Thermal magnetization of the spin-½ XY ferromagnet in a field on the kagome lattice at T = 10

The infinite kagome lattice has sites A, B and C in each cell (x,y). The bonds are A–B, A–B(−1,0), A–C, A–C(0,−1), B–C, B–C(1,−1) and their translates, where a bare letter means cell 0. Each site has Pauli matrices X, Y, Z, and H is the sum of −XᵢXⱼ − YᵢYⱼ over bonds and −Zᵢ over sites. Bound ⟨Z₁⟩, where spin 1 is on A, in any equilibrium state at temperature T = 10 that has all of H's symmetries.

Bounds are rounded outwards (lower ones down, upper ones up), unless marked "about". Gaps come from the printed numbers.

In equilibrium no local operator a can lower the free energy, which gives the energy–entropy balance ⟨a†[H,a]⟩/T ≥ ⟨a†a⟩ ln(⟨a†a⟩/⟨aa†⟩). The right side is convex, and so at least its tangent (1 + t)⟨a†a⟩ − c⟨aa†⟩ whenever c ≥ eᵗ.

Number the nearby sites 2 = B, 3 = B(−1,0), 4 = C, 5 = C(0,−1), 6 = A(1,0), 7 = C(1,−1). Then [H, X₁] = 2iZ₁Y₂ + 2iZ₁Y₃ + 2iZ₁Y₄ + 2iZ₁Y₅ − 2iY₁ and [H, Z₁] = 2iY₁X₂ − 2iX₁Y₂ + 2iY₁X₃ − 2iX₁Y₃ + 2iY₁X₄ − 2iX₁Y₄ + 2iY₁X₅ − 2iX₁Y₅, and so on. Symmetry, with complex conjugation, reduces the averages needed below to m₁ = ⟨Z₁⟩, m₂ = ⟨X₁X₂⟩, m₃ = ⟨Z₁Z₂⟩, m₄ = ⟨Z₁X₂X₃⟩, m₅ = ⟨X₁X₂Z₄⟩, m₆ = ⟨Z₁X₂X₅⟩, m₇ = ⟨X₂X₃⟩ and m₈ = ⟨X₂X₅⟩. Each inequality is scaled to whole numbers.

For a lower bound:
a = X₂ + iY₂ + X₁ + iY₁ has ⟨a†a⟩ = 4 − 4m₁ + 4m₂, ⟨aa†⟩ = 4 + 4m₁ + 4m₂ and ⟨a†[H,a]⟩ = −8 + 16m₁ + 24m₂ − 8m₃ + 8m₄ + 8m₅ + 8m₆, and with t = 0, c = 1 gives −1 + 12m₁ + 3m₂ − m₃ + m₄ + m₅ + m₆ ≥ 0.
a = X₂ + iY₂ − X₁ − iY₁ has ⟨a†a⟩ = 4 − 4m₁ − 4m₂, ⟨aa†⟩ = 4 + 4m₁ − 4m₂ and ⟨a†[H,a]⟩ = −8 + 40m₂ + 8m₃ − 8m₄ − 8m₅ − 8m₆, and with t = 0, c = 1 gives −1 + 10m₁ + 5m₂ + m₃ − m₄ − m₅ − m₆ ≥ 0.
a = X₂ + iY₂ + Z₁X₂ + iZ₁Y₂ has ⟨a†a⟩ = 4 − 4m₃, ⟨aa†⟩ = 4 + 8m₁ + 4m₃ and ⟨a†[H,a]⟩ = −8 + 64m₂ + 8m₃, and with t = 1/8, c = 17/15 gives −23 + 272m₁ + 192m₂ + 295m₃ ≥ 0.
a = Z₂ + iX₁Y₂ − iY₁X₂ − Z₁ has ⟨a†a⟩ = 4 + 8m₂ − 4m₃, ⟨aa†⟩ = 4 − 8m₂ − 4m₃ and ⟨a†[H,a]⟩ = 16 + 96m₂ − 16m₃ + 16m₇ + 16m₈, and with t = 1, c = 11/4 gives 23 − 142m₂ − 23m₃ + 8m₇ + 8m₈ ≥ 0.
Added with weights 186, 186, 1, 12, these make −119 + 4364m₁ − 24m₂ + 19m₃ + 96m₇ + 96m₈ ≥ 0. As no m exceeds 1 in size, m₁ ≥ −29/1091, about −0.027.

For an upper bound:
a = X₁X₂ + Y₁Y₂ + Z₁Z₂ has ⟨a†a⟩ = 3 − 4m₂ − 2m₃, ⟨aa†⟩ = 3 − 4m₂ − 2m₃ and ⟨a†[H,a]⟩ = 32m₂ − 16m₇ − 16m₈, and with t = 0, c = 1 gives 2m₂ − m₇ − m₈ ≥ 0.
a = X₂ − iY₂ has ⟨a†a⟩ = 2 + 2m₁, ⟨aa†⟩ = 2 − 2m₁ and ⟨a†[H,a]⟩ = 4 + 4m₁ + 16m₂, and with t = 1/4, c = 9/7 gives 33 − 327m₁ + 112m₂ ≥ 0.
a = Z₂ + iX₁Y₂ − iY₁X₂ − Z₁ has ⟨a†a⟩ = 4 + 8m₂ − 4m₃, ⟨aa†⟩ = 4 − 8m₂ − 4m₃ and ⟨a†[H,a]⟩ = 16 + 96m₂ − 16m₃ + 16m₇ + 16m₈, and with t = 1/2, c = 5/3 gives 17 − 118m₂ − 17m₃ + 12m₇ + 12m₈ ≥ 0.
a = X₂ − iY₂ − Z₁X₂ + iZ₁Y₂ has ⟨a†a⟩ = 4 − 4m₃, ⟨aa†⟩ = 4 − 8m₁ + 4m₃ and ⟨a†[H,a]⟩ = 8 + 64m₂ − 8m₃, and with t = 1/2, c = 5/3 gives 11 − 100m₁ + 48m₂ + 89m₃ ≥ 0.
Added with weights 186, 12, 16, 3, these make 701 − 4224m₁ − 28m₂ − 5m₃ + 6m₇ + 6m₈ ≥ 0. As no m exceeds 1 in size, m₁ ≤ 373/2112, about 0.177.

Imposing this for every a on k connected sites, at 12 equally spaced t up to ±0.6875, with stationarity and positive density matrices on k + 1 sites, is a semidefinite program. Gaps are relative to the last interval's midpoint, 0.0945.
k | shapes of k sites | unknown averages | m₁ ≥ | m₁ ≤ | gap | time
1 | 1 | 3 | −0.178 | 0.305 | 511% | 0.06 s
2 | 1 | 15 | 0.044 | 0.143 | 105% | 0.1 s
3 | 3 | 81 | 0.059 | 0.130 | 75% | 3 s

At k = 3, the range is [−1.000, 1.000] without the balance inequalities, [0.057, 0.231] with only the negative t, [0.055, 0.130] with only the positive t, and [0.058, 0.131] with four t up to ±0.5625. Leaving out stationarity changes neither end by as much as 0.001. At other temperatures, with the t spaced to suit, it is [0.022, 0.027] at T = 40, [0.041, 0.058] at T = 20, [0.029, 0.289] at T = 5 and [−0.065, 0.470] at T = 5/2.